Closed-form bounds for a C₂₂H₁₆ hydrocarbon with four hexagons in the Hubbard model

The molecule is C₂₂H₁₆, with the SMILES C=Cc1cc2ccc(-c3ccccc3)cc2c2ccccc12. Its 22 carbons, numbered in that order, have one π orbital each, and the 25 bonds are 1–2–…–14, 15–16–…–22, 3–22, 5–16, 8–15, 9–14 and 17–22. The Hamiltonian is H = −t Σ hᵢⱼ + U Σ nᵢ↑nᵢ↓, where hᵢⱼ = Σσ (c†ᵢσ cⱼσ + h.c.) hops along a bond. Here t = 1 and U = 8, so energies are in units of t.

We bracket E₀, the lowest energy of this finite lattice model with 22 π electrons, from the bond graph and its spectrum. Working figures are rounded, while bounds come from interval arithmetic.

Bounds are rounded outwards (lower ones down, upper ones up), and working figures to the nearest. Gaps and percentages come from the printed bounds.

The graph is bipartite, with the 11 atoms 1, 3, 5, 7, 9, 11, 13, 15, 17, 19 and 21 on one sublattice and 11 on the other, so by Lieb's theorem the ground state has spin 0. Its adjacency matrix A has no zero eigenvalues, and the eigenvalues are ±x, where y = x² solves y¹¹ − 25y¹⁰ + 265y⁹ − … − 100 = 0. So x = 2.49656, 2.21432, 1.90334, 1.73972, 1.44132, 1.26684, 1 (twice), 0.86343, 0.76141 and 0.45509. Dropping the repulsion gives E₀ ≥ −2Σx ≥ −30.285.

At half filling the repulsion equals 4Σ(nᵢ − 1)². Give each atom all of its repulsion and half of each hop. Its d neighbours act as one orbital with hopping √d/2, so that star's lowest energy is 2 − √(4 + d). With one of degree 1, 14 of degree 2 and seven of degree 3, E₀ ≥ −0.2361 − 14×0.4495 − 7×0.6458 = −11.0497.

Langer and Mattis's bound splits H − 44 by spin, into two copies of Tσ + 2Σsᵢ(nᵢσ − ½), where Tσ is one spin's hopping and sᵢ = 2nᵢ,−σ − 1 = ±1 is conserved. With s the diagonal matrix of those signs, each is at least −½tr√(A² + 4 − 2(As + sA)). Changing sign on one sublattice reverses only the last term, so by concavity it can be dropped:
E₀ ≥ 44 − tr√(A² + 4) ≈ 44 − 2(3.1989 + 2.9838 + 2.7609 + 2.6508 + 2.4652 + 2.3675 + 2×2.2361 + 2.1784 + 2.1400 + 2.0511) = −10.5376, and the certified bound is E₀ ≥ −10.538.

Counting closed walks avoids the eigenvalues. From tr A² = 50, Jensen's inequality gives E₀ ≥ 44 − 22√(25/11 + 4) ≥ −11.100. The graph has 25 bonds, 35 two-bond paths, 50 three-bond paths, seven three-armed stars and four 6-cycles, so tr A⁴ = 2×25 + 4×35 = 190 and tr A⁶ = 2×25 + 12×35 + 6×50 + 12×7 + 12×4 = 902. The Gauss rule with these moments of y = x² has nodes at the roots of 70y² − 431y + 375, 1.049 and 5.108, with weights 15.367 and 6.633. It can only overestimate √(y + 4), whose fourth derivative is negative, so E₀ ≥ −10.548, which recovers 98% of the 0.562 that Jensen lost.

For upper bounds, let the two spins fill the negative levels of −A with opposite staggered potentials ±Δ. At Δ = 3.7, with ω = √(x² + Δ²), each eigenvalue ±x contributes −x²/ω to the hopping energy and Δ/ω to the total staggered moment.

x | eigenvalues | ω | x²/ω | Δ/ω
2.49656 | 2 | 4.46350 | 1.39640 | 0.82895
2.21432 | 2 | 4.31198 | 1.13711 | 0.85807
1.90334 | 2 | 4.16085 | 0.87066 | 0.88924
1.73972 | 2 | 4.08860 | 0.74026 | 0.90496
1.44132 | 2 | 3.97082 | 0.52317 | 0.93180
1.26684 | 2 | 3.91087 | 0.41036 | 0.94608
1.00000 | 4 | 3.83275 | 0.26091 | 0.96536
0.86343 | 2 | 3.79941 | 0.19622 | 0.97384
0.76141 | 2 | 3.77753 | 0.15347 | 0.97948
0.45509 | 2 | 3.72788 | 0.05556 | 0.99252

The hopping energy is −12.01006, and the moment per atom is m = 0.930515. Each atom's double occupancy is (1 − mᵢ²)/4, and uneven moments only lower the total, so this spin-density wave's repulsion is at most 44(1 − m²) ≈ 5.90224, and E₀ ≤ −6.107. A self-consistent unrestricted determinant reaches −6.117, with |n↑ − n↓| = 0.97 (1), 0.94 (2, 4, 6, 7, 10, 11, 12, 13, 14, 15, 18, 19, 20, 21) and 0.91 (3, 5, 8, 9, 16, 17, 22) on the atoms in brackets.

A product of singlets puts the six-electron ground state on the hexagons {5, 6, 7, 8, 15, 16}, {9, 10, 11, 12, 13, 14} and {17, 18, 19, 20, 21, 22} (at most −2.0481 each) and the two-electron one on 1–2 and 3–4 (4 − √20 = −0.4721 each). The other five bonds average to zero, so E₀ ≤ −7.088.

With the product of singlets, −10.538 ≤ E₀ ≤ −7.088, a gap of 49% of that state's binding energy from separate atoms. Redoing the closed-form constructions at other U, with Δ retuned (to 0, the free determinant, for U ≤ 2), gives:

U | E₀ ≥ | ≤ spin-density wave | ≤ product of singlets | gap to the best of these
0.5 | −27.691 | −27.534 | −25.356 | 0.57%
1 | −25.400 | −24.784 | −22.926 | 2.5%
2 | −21.606 | −19.284 | −18.700 | 12%
4 | −16.299 | −11.499 | −12.662 | 29%
16 | −5.925 | −3.106 | −3.673 | 61%